An electron in a layer with a Coulomb-like wall potential and an electric field: hypervirial bounds

In effective atomic units, H = −½ d²/dz² − 1/z + 5z acts in the 1D continuum region 0 < z < 2, with ψ = 0 on both walls. The electric force is 5, towards the left wall. Use moments of the density to locate E, the lowest level, and its force on the wall at z = R = 2, meaning −∂E/∂R at fixed potential.

Bounds, including intermediate ones, are rounded outwards (lower ones down, upper ones up). Gaps come from the printed numbers.

With z = 2x and e = 8E, u = ψ obeys −u″ + Qu = eu, where Q = −4/x + 80x. Let ∫u² dx = 1 and w = u′(1)². For g(0) = 0, the commutator with g∂ + ∂g gives ⟨Dg⟩ = g(1)w, where Dg = ½g‴ + 2(e − Q)g′ − Q′g. So
  g = x: w = 2e + 4⟨1/x⟩ − 240⟨x⟩
  g = x²: w = 4e⟨x⟩ + 12 − 400⟨x²⟩
  g = x³: w = 6e⟨x²⟩ + 3 + 20⟨x⟩ − 560⟨x³⟩
  g = x⁴: w = 8e⟨x³⟩ + 12⟨x⟩ + 28⟨x²⟩ − 720⟨x⁴⟩
  g = x⁵: w = 10e⟨x⁴⟩ + 30⟨x²⟩ + 36⟨x³⟩ − 880⟨x⁵⟩
  g = x⁶: w = 12e⟨x⁵⟩ + 60⟨x³⟩ + 44⟨x⁴⟩ − 1040⟨x⁶⟩
  g = x⁷: w = 14e⟨x⁶⟩ + 105⟨x⁴⟩ + 52⟨x⁵⟩ − 1200⟨x⁷⟩
If Dg > 0 inside and g(1) ≤ 0, the two sides have opposite signs, so no level has that e. Dg is linear in e, so checking two energies excludes all between. The windows below are placed knowing the levels, from local-energy bounds.

The term 5z is at least 0. Removing the wall at z = 2 lowers every level, to the Coulomb level n = 1, so E ≥ −1²/(2·1²) = −0.5000. The search therefore starts at e = −4.

g = x − 9x² + 21x³ − 17x⁴ has g(1) = −4 and
  x·Dg = e(2x − 36x² + 126x³ − 136x⁴) + 4 − 45x − 24x² + 3124x³ − 11760x⁴ + 12240x⁵.
At e = −4 that is 4 − 53x + 120x² + 2620x³ − 11216x⁴ + 12240x⁵, which stays above 1.4 on 0 < x < 1, coming closest near x = 0.09.
At e = 11 that is 4 − 23x − 420x² + 4510x³ − 13256x⁴ + 12240x⁵, which stays above 0.47 on 0 < x < 1, coming closest near x = 0.14.
This excludes −4 ≤ e ≤ 11.

g = 2x − 33x² + 134x³ − 245x⁴ + 212x⁵ − 71x⁶ has g(1) = −1 and
  x·Dg = e(4x − 132x² + 804x³ − 1960x⁴ + 2120x⁵ − 852x⁶) + 8 + 6x − 740x² + 12700x³ − 71668x⁴ + 173276x⁵ − 186560x⁶ + 73840x⁷.
At e = 11 that is 8 + 50x − 2192x² + 21544x³ − 93228x⁴ + 196596x⁵ − 195932x⁶ + 73840x⁷, which stays above 0.95 on 0 < x < 1, coming closest near x = 0.39.
At e = 19 that is 8 + 82x − 3248x² + 27976x³ − 108908x⁴ + 213556x⁵ − 202748x⁶ + 73840x⁷, which stays above 0.26 on 0 < x < 1, coming closest near x = 0.18.
This excludes 11 ≤ e ≤ 19.

g = −20x² + 161x³ − 486x⁴ + 711x⁵ − 512x⁶ + 146x⁷ has g(1) = 0 and
  x·Dg = e(−80x² + 966x³ − 3888x⁴ + 7110x⁵ − 6144x⁶ + 2044x⁷) + 243x − 2612x² + 15722x³ − 95284x⁴ + 342722x⁵ − 618088x⁶ + 532480x⁷ − 175200x⁸.
At e = 40 that is 243x − 5812x² + 54362x³ − 250804x⁴ + 627122x⁵ − 863848x⁶ + 614240x⁷ − 175200x⁸, which stays above 1.8x on 0 < x < 1, coming closest near x = 0.41.
At e = 43 that is 243x − 6052x² + 57260x³ − 262468x⁴ + 648452x⁵ − 882280x⁶ + 620372x⁷ − 175200x⁸, which stays above 2x on 0 < x < 1, coming closest near x = 0.12.
This excludes 40 ≤ e ≤ 43.

Local-energy bounds show that the lowest level is the only one between e = 19 and 40, with the next Δ ≈ 41.1 higher. For each degree of g, linear programs extend chains of excluded windows inwards from those two values until the steps become small, each aimed part of the way to the known level and checked exactly. On what is left, any g with g(1) = 1 puts w between the extremes of Dg.
degree | new windows | e ≥ | e ≤ | gap/Δ | w ≥ | w ≤ | seconds
4 | 0 | 19 | 40 | 0.51 | – | – | 0.04
6 | 1 | 19 | 40 | 0.51 | 0.0 | 3.0 | 0.1
8 | 8 | 26.4 | 32.2 | 0.14 | 0.0 | 1.4 | 0.2
10 | 12 | 26.9 | 29.9 | 0.073 | 0.09 | 0.83 | 0.4
12 | 8 | 27.0 | 29.2 | 0.054 | 0.50 | 0.71 | 0.4
14 | 20 | 27.14 | 27.99 | 0.021 | 0.539 | 0.604 | 0.8
16 | 4 | 27.23 | 27.96 | 0.018 | 0.547 | 0.601 | 0.4
The best of these give 3.403 ≤ E ≤ 3.495, and the force w/(2R³) = w/16 lies between 0.0341 and 0.0376.

The eigenfunction has e ≈ 27.390, ⟨1/x⟩ ≈ 4.4947, ⟨x⟩ ≈ 0.30083 and ⟨x²⟩ ≈ 0.11100 (uncertified), so the first relation reads w ≈ 54.780 + 17.979 − 72.199 ≈ 0.56.